A two-dimensional exciton moving across a magnetic field

An electron and a hole with mass ratio m_h/m_e = 3 have pseudomomentum K = 0.25 across a field B = 0.5, which puts their guiding centres K/B = 0.5 apart. In units with reduced mass and Coulomb coupling 1, their relative motion has H = ½(p + A)² + (3/128)(x − 0.5)² + (3/128)y² − 1/r, with A = (−0.125y, 0.125x). Enclose E, the lowest level, in the 2D continuum.

Bounds, including intermediate ones, are rounded outwards (lower ones down, upper ones up), and each ε up to which W ≥ 0 is proved is rounded down. Gaps and percentages come from the printed numbers.

Expanded, H = H₀ − 1/r with H₀ = ½p² + 0.03125r² − (3/128)x + 0.125L_z + 3/512. Its normal modes have Ω⁴ − (5/32)Ω² + 0.002197 = 0, or Ω = 0.125 and 0.375. So its spectrum starts at E₀ = 0.25.

By the diamagnetic inequality, 0.4985(p + A)² − 1/r ≥ −2/0.997. The rest of H is at least 0.011, so E ≥ −1.996. Giving 0.365p² to the attraction puts its level n = 1/2 at −2/0.73. Then H₀ − 0.365p² has Ω⁴ − 0.065Ω² + 1.5625e-6 = 0, or Ω = 0.004904 and 0.2549; and a classical minimum of −0.05347, so it's at least 0.076. Together, E ≥ −2.664. From above, the trial function e^(−λr) with n, m = 1/2, 0 has ⟨H⟩ = 0.5λ² − 2λ + 3/512 + (3/64)/λ², and λ = 2 gives E ≤ −1.982.

To prove E ≥ ε, show that H − ε has no negative eigenvalue. For a share t of the kinetic energy, write H − ε = [t(p² + λ²)/2 − 1/r] + W. The bracket is diagonal in the Sturmians, which are Coulomb functions with the common exponent λ and ⟨1/r⟩ = 1. Its entries are tλn − 1, with n = radial nodes + |m| + ½, so only the first few are negative. If W ≥ 0, then W ≥ WP(PWP)⁻¹PW for any projector P (Aronszajn), and with P on a few Sturmians that leaves a finite matrix. For one function φ, with w = ⟨s, Wφ⟩ on each Sturmian s, the determinant changes sign, so that one negative eigenvalue is lifted, if ⟨φ, Wφ⟩ + Σw²/(tλn − 1) < 0. Sturmians left out of a table have w = 0.

Take t = 0.74, λ = 2 and ε = −1.985. Then H₀ − 0.37p² has Ω⁴ − 0.06375Ω² + 3.90625e-7 = 0, or Ω = 0.002475488 and 0.2524755; and a classical minimum of −111/1024, so it's at least 0.019077. That is at least ε + tλ²/2 = −0.505, so W ≥ 0. For the single Sturmian φ with n, m = 1/2, 0, which L_z annihilates,
  Wφ = [0.26/r − 0.009140625 + 0.03125r² − (3/128)x]φ.
The table has each operator's element between s and φ at λ = 1. By scaling, w is their sum with the weights −0.009140625/2 ≈ −0.00457031, 0.03125/2³ = 0.00390625 and −0.0234375/2² ≈ −0.00585938, plus 0.26 for s = φ.
s (n, m) | overlap | r² | x | w | tλn − 1 | w²/(tλn − 1)
1/2, 0 | 1/2 | 3/4 | 0 | 0.26064 | −0.26 | −0.26128
3/2, 0 | −1/2 | −9/4 | 0 | −0.0065039 | 1.22 | 3.47e-5
3/2, 1 | 0 | 0 | 3√2/8 | −0.0031074 | 1.22 | 7.91e-6
3/2, −1 | 0 | 0 | 3√2/8 | −0.0031074 | 1.22 | 7.91e-6
5/2, 0 | 0 | 9/4 | 0 | 0.0087891 | 2.7 | 2.86e-5
5/2, 1 | 0 | 0 | −√6/8 | 0.0017941 | 2.7 | 1.19e-6
5/2, −1 | 0 | 0 | −√6/8 | 0.0017941 | 2.7 | 1.19e-6
7/2, 0 | 0 | −3/4 | 0 | −0.0029297 | 4.18 | 2.05e-6
The last column and ⟨φ, Wφ⟩ = 0.26064 add up to −5.6e-4 < 0. That lifts the bracket's only negative entry, so E ≥ −1.985.

Now P takes all Sturmians with n ≤ N. The upper bound is Rayleigh–Ritz's in the same shells, with its own λ, and both are checked in interval arithmetic.
N | functions | λ | t | lower | upper | gap/binding | seconds, given λ
1/2 | 1 | 2 | 0.74 | −1.98274 | −1.98242 | 1.4e-4 | 0.01
3/2 | 4 | 2.2 | 0.74 | −1.9826146 | −1.982590 | 1.1e-5 | 0.02
5/2 | 9 | 2.5 | 0.675 | −1.98260919 | −1.9826049 | 1.9e-6 | 0.02
9/2 | 25 | 2 | 0.74 | −1.9826085564 | −1.9826085495 | 3.1e-9 | 0.02
The binding energy obeys 2.2326085495 ≤ E₀ − E ≤ 2.2326085564, and relative gaps use its lower end. The earlier lower bounds fall short of the best upper one by 0.60% (diamagnetic inequality), 31% (shared kinetic energy) and 0.11% (one-function projection).

Perturbation theory from −2 adds 9/512 at first order, and −1.5163e-4 (|m| = 0) and −4.5061e-5 (|m| = 1) at second order. Its total, −1.9826186, is below the best lower bound by 0.00045% of the binding energy.

At N = 3/2 and λ = 2.2, a small t leaves more Sturmians with tλn < 1, and a large t makes W ≥ 0 fail sooner:
t | 1/(tλ) | W ≥ 0 is proved up to ε = | lower
0.07 | 6.49 | 0.071 | none found
0.2 | 2.27 | −0.261 | −1.98307
0.4 | 1.14 | −0.777 | −1.982649
0.74 | 0.614 | −1.772 | −1.9826146

The best Ritz function's moments (uncertified), with the first trial's in brackets, are ⟨1/r⟩ ≈ 4.02 (4.00), ⟨x²⟩ ≈ 0.183 (0.188), ⟨y²⟩ ≈ 0.183 (0.188), ⟨x⟩ ≈ 0.00364 (0) and ⟨L_z⟩ ≈ −2.29e-6 (0). The weights of abs(m) = 0 and 1 are 0.999981 and 1.9e-5.

Varying m_h/m_e, which leaves E₀ the same:
m_h/m_e | binding at least | at most
1.25 | 2.2307 | 2.2308
2 | 2.2315 | 2.2316
3 | 2.2326 | 2.2327
5 | 2.2341 | 2.2342

The lowest level of H + gx is concave in g, and its slope is the mean ⟨x⟩. So the chords between lower bounds at ±g and E ≤ −1.9826085495 enclose that mean.
g | lower at g | lower at −g | mean ≥ | ≤
0.007 | −1.9825868848 | −1.9826378410 | 0.0030 | 0.0042
0.0007 | −1.9826060467 | −1.9826111423 | 0.00357 | 0.00371
0.00007 | −1.9826083020 | −1.9826088116 | 0.00353 | 0.00375
The exciton's velocity is dE/dK = 0.09375·(0.5 − ⟨x⟩), so 0.046527 ≤ dE/dK ≤ 0.046541, against 3/64 without the field.